Uncertainty principles compared for a three-term power-law potential in three dimensions

(a) A particle in three dimensions has H = −∇² + V with V = r³/4 + 4r − 1/r (ħ²/2m = 1). E₀ is its lowest energy with angular momentum ℓ = 1. Find which inequalities for the kinetic energy T bound E₀, and how well.
(b) As in (a), with V = r³/4 + 4r − 4/r.
(c) As in (a), with V = r³/4 + 4r − 10/r.

Bounds are rounded outwards (lower ones down, upper ones up). Gaps and percentages come from the rounded numbers as printed.

(a) Writing ψ = rYf(r), with Y a spherical harmonic, makes f a radial function in 5 dimensions, with ∇²f = f″ + 4f′/r and weight r⁴.

The radial field r^q has divergence (q + 4)r^(q − 1), so Cauchy–Schwarz gives 4T⟨r^(2q)⟩ ≥ (q + 4)²⟨r^(q − 1)⟩². The power means ⟨r^k⟩^(1/k) grow with k.

Hardy, q = −1. T ≥ (9/4)⟨1/r²⟩, so H ≥ U = r³/4 + 4r − 1/r + 9/(4r²), and
  r²(U − 87/16) = r⁵/4 + 4r³ − 87r²/16 − r + 9/4 = r(r − 9/10)²(r²/4 + 9r/20 + 1843/400) + (4983/2000)(r − 19/20)² + 71r/40000 + 1137/800000 ≥ 0
gives E₀ ≥ 87/16 > 5.437.

Coulomb, q = 0. With s = 1/⟨1/r⟩, T ≥ 4/s², while ⟨r³⟩ ≥ s³, ⟨r⟩ ≥ s and ⟨1/r⟩ = 1/s. So ⟨H⟩ ≥ F = s³/4 + 4s − 1/s + 4/s², and
  s²(F − 178/25) = s⁵/4 + 4s³ − 178s²/25 − s + 4 = s(s − 9/8)²(s²/4 + 9s/16 + 1267/256) + (42289/12800)(s − 11/10)² + 9353s/2048000 + 3031/1280000 ≥ 0
gives E₀ ≥ 178/25 = 7.12.

Heisenberg, q = 1. With s = √⟨r²⟩, T ≥ 25/(4s²). But ⟨r⟩ ≤ s and ⟨1/r⟩ ≥ 1/s point the wrong way for 4r and −1/r, so the minimum of s³/4 + 4s − 1/s + 25/(4s²), about 8.677, is not shown to be a bound. Numerically it lies above E₀.

Sharing T. A share α holds off the attraction, as αT − ⟨1/r⟩ ≥ −1/(16α) by q = 0, and the rest uses q = 1/2, with s = ⟨r⟩ and T ≥ 81/(16s²). The best share is near 0.13. For α = 1/6 the rest is at least F = s³/4 + 4s + 135/(32s²), and
  s²(F − 163/20) = s⁵/4 + 4s³ − 163s²/20 + 135/32 = (s − 6/5)²(s³/4 + 3s²/5 + 127s/25 + 589/500) + 2(s − 561/500)² + 2331/500000 ≥ 0
gives E₀ ≥ −3/8 + 163/20 = 311/40 = 7.775.

Upper bound. The mean energy of any trial state is at least E₀. The state f = e^(−a²r²/2) has ⟨rⁿ⁺²⟩/⟨rⁿ⟩ = (n + 5)/(2a²) and ⟨r⟩ = 8/(3√π·a), and kinetic energy 5a²/2. So ⟨H⟩ = 5a²/2 + 2/(√π·a³) + 32/(3√π·a) − 4a/(3√π), which has a minimum near a = 1.23, and a = 5/4 gives E₀ ≤ 125/32 + 128/(125√π) + 128/(15√π) − 5/(3√π) < 8.359.

So 7.775 ≤ E₀ ≤ 8.359, a gap of 15% of the kinetic energy (3.82). Numerically (uncertified) E₀ ≈ 8.3404. On the same scale the lower bounds 5.437, 7.120 and 7.775 miss it by 76%, 32% and 15%, and the upper by 0.49%.

(b) Hardy, q = −1. T ≥ (9/4)⟨1/r²⟩, so H ≥ U = r³/4 + 4r − 4/r + 9/(4r²), and
  r²(U − 43/25) = r⁵/4 + 4r³ − 43r²/25 − 4r + 9/4 = r(r − 2/3)²(r²/4 + r/3 + 13/3) + (2639/675)(r − 2000/2639)² + 1277/285012 ≥ 0
gives E₀ ≥ 43/25 = 1.72.

Coulomb, q = 0. With s = 1/⟨1/r⟩, T ≥ 4/s², while ⟨r³⟩ ≥ s³, ⟨r⟩ ≥ s and ⟨1/r⟩ = 1/s. So ⟨H⟩ ≥ F = s³/4 + 4s − 4/s + 4/s², and
  s²(F − 21/5) = s⁵/4 + 4s³ − 21s²/5 − 4s + 4 = (s − 1)²(s³/4 + s²/2 + 19s/4 + 19/16) + (289/80)(s − 15/17)² ≥ 0
gives E₀ ≥ 21/5 = 4.2.

Heisenberg, q = 1. With s = √⟨r²⟩, T ≥ 25/(4s²). But ⟨r⟩ ≤ s and ⟨1/r⟩ ≥ 1/s point the wrong way for 4r and −4/r, so the minimum of s³/4 + 4s − 4/s + 25/(4s²), about 6.227, is not shown to be a bound. Numerically it lies above E₀.

Sharing T. A share α holds off the attraction, as αT − 4⟨1/r⟩ ≥ −1/α by q = 0, and the rest uses q = 1/2, with s = ⟨r⟩ and T ≥ 81/(16s²). The best share is near 0.46. For α = 1/2 the rest is at least F = s³/4 + 4s + 81/(32s²), and
  s²(F − 27/4) = s⁵/4 + 4s³ − 27s²/4 + 81/32 = (s − 1)²(s³/4 + s²/2 + 19s/4 + 7/4) + (1/2)(s − 5/4)² ≥ 0
gives E₀ ≥ −2 + 27/4 = 19/4 = 4.75.

Upper bound. The state f = e^(−a²r²/2) has ⟨rⁿ⁺²⟩/⟨rⁿ⟩ = (n + 5)/(2a²) and ⟨r⟩ = 8/(3√π·a), and kinetic energy 5a²/2. So ⟨H⟩ = 5a²/2 + 2/(√π·a³) + 32/(3√π·a) − 16a/(3√π), which has a minimum near a = 1.40, and a = 4/3 gives E₀ ≤ 40/9 + 27/(32√π) + 8/√π − 64/(9√π) < 5.43.

So 4.75 ≤ E₀ ≤ 5.43, a gap of 14% of the kinetic energy (4.97). Numerically (uncertified) E₀ ≈ 5.293. On the same scale the lower bounds 1.72, 4.20 and 4.75 miss it by 72%, 22% and 11%, and the upper by 2.8%.

(c) Hardy, q = −1. T ≥ (9/4)⟨1/r²⟩, so H ≥ U = r³/4 + 4r − 10/r + 9/(4r²), and
  r²(U + 47/5) = r⁵/4 + 4r³ + 47r²/5 − 10r + 9/4 = (r − 2/5)²(r³/4 + r²/5 + 103r/25 + 583/125) + 8(r − 433/1000)² + 481/125000 ≥ 0
gives E₀ ≥ −47/5 = −9.4.

Coulomb, q = 0. With s = 1/⟨1/r⟩, T ≥ 4/s², while ⟨r³⟩ ≥ s³, ⟨r⟩ ≥ s and ⟨1/r⟩ = 1/s. So ⟨H⟩ ≥ F = s³/4 + 4s − 10/s + 4/s², and
  s²(F + 179/54) = s⁵/4 + 4s³ + 179s²/54 − 10s + 4 = (s − 2/3)²(s³/4 + s²/3 + 13s/3 + 161/18) + 2/81 ≥ 0
gives E₀ ≥ −179/54 > −3.32.

Heisenberg, q = 1. With s = √⟨r²⟩, T ≥ 25/(4s²). But ⟨r⟩ ≤ s and ⟨1/r⟩ ≥ 1/s point the wrong way for 4r and −10/r, so the minimum of s³/4 + 4s − 10/s + 25/(4s²), about 0.3866, is not shown to be a bound. Numerically it lies above E₀.

Sharing T. A share α holds off the attraction, as αT − 10⟨1/r⟩ ≥ −25/(4α) by q = 0, and the rest uses q = 1/2, with s = ⟨r⟩ and T ≥ 81/(16s²). The best share is near 0.82. For α = 4/5 the rest is at least F = s³/4 + 4s + 81/(80s²), and
  s²(F − 122/25) = s⁵/4 + 4s³ − 122s²/25 + 81/80 = (s − 4/5)²(s³/4 + 2s²/5 + 112s/25 + 4/125) + 2(s − 88/125)² + 197/250000 ≥ 0
gives E₀ ≥ −125/16 + 122/25 = −1173/400 > −2.94.

Upper bound. The state f = e^(−ar) has ⟨rⁿ⁺¹⟩/⟨rⁿ⟩ = (n + 5)/(2a), and kinetic energy a². So ⟨H⟩ = a² + 105/(16a³) + 10/a − 5a, which has a minimum near a = 3.12, and a = 3 gives E₀ ≤ 9 + 35/144 + 10/3 − 15 = −349/144 < −2.42.

A more flexible state does better. Take f = (1 + 8r/3)φ with φ = e^(−4r), so that f′/φ = −32r/3 − 4/3. Averaging over the normalized φ², ⟨rⁿ⁺¹⟩/⟨rⁿ⟩ = (n + 5)/8, so ⟨1/r⟩ = 2, ⟨r⟩ = 5/8, ⟨r²⟩ = 15/32, ⟨r³⟩ = 105/256, ⟨r⁴⟩ = 105/256 and ⟨r⁵⟩ = 945/2048. Then
  norm = ⟨64r²/9 + 16r/3 + 1⟩ = 10/3 + 10/3 + 1 = 23/3
  kinetic = ⟨1024r²/9 + 256r/9 + 16/9⟩ = 160/3 + 160/9 + 16/9 = 656/9
  potential = ⟨16r⁵/9 + 4r⁴/3 + 1033r³/36 + 64r²/3 − 604r/9 − 160/3 − 10/r⟩ = 105/128 + 35/64 + 36155/3072 + 10 − 755/18 − 160/3 − 20 = −849175/9216
and E₀ ≤ (656/9 − 849175/9216)/(23/3) < −2.51.

So −2.94 ≤ E₀ ≤ −2.51, a gap of 4.5% of the kinetic energy (9.56). Numerically (uncertified) E₀ ≈ −2.521. On the same scale the lower bounds −9.40, −3.32 and −2.94 miss it by 72%, 8.4% and 4.4%, and the upper bounds −2.42 and −2.51 by 1.1% and 0.12%.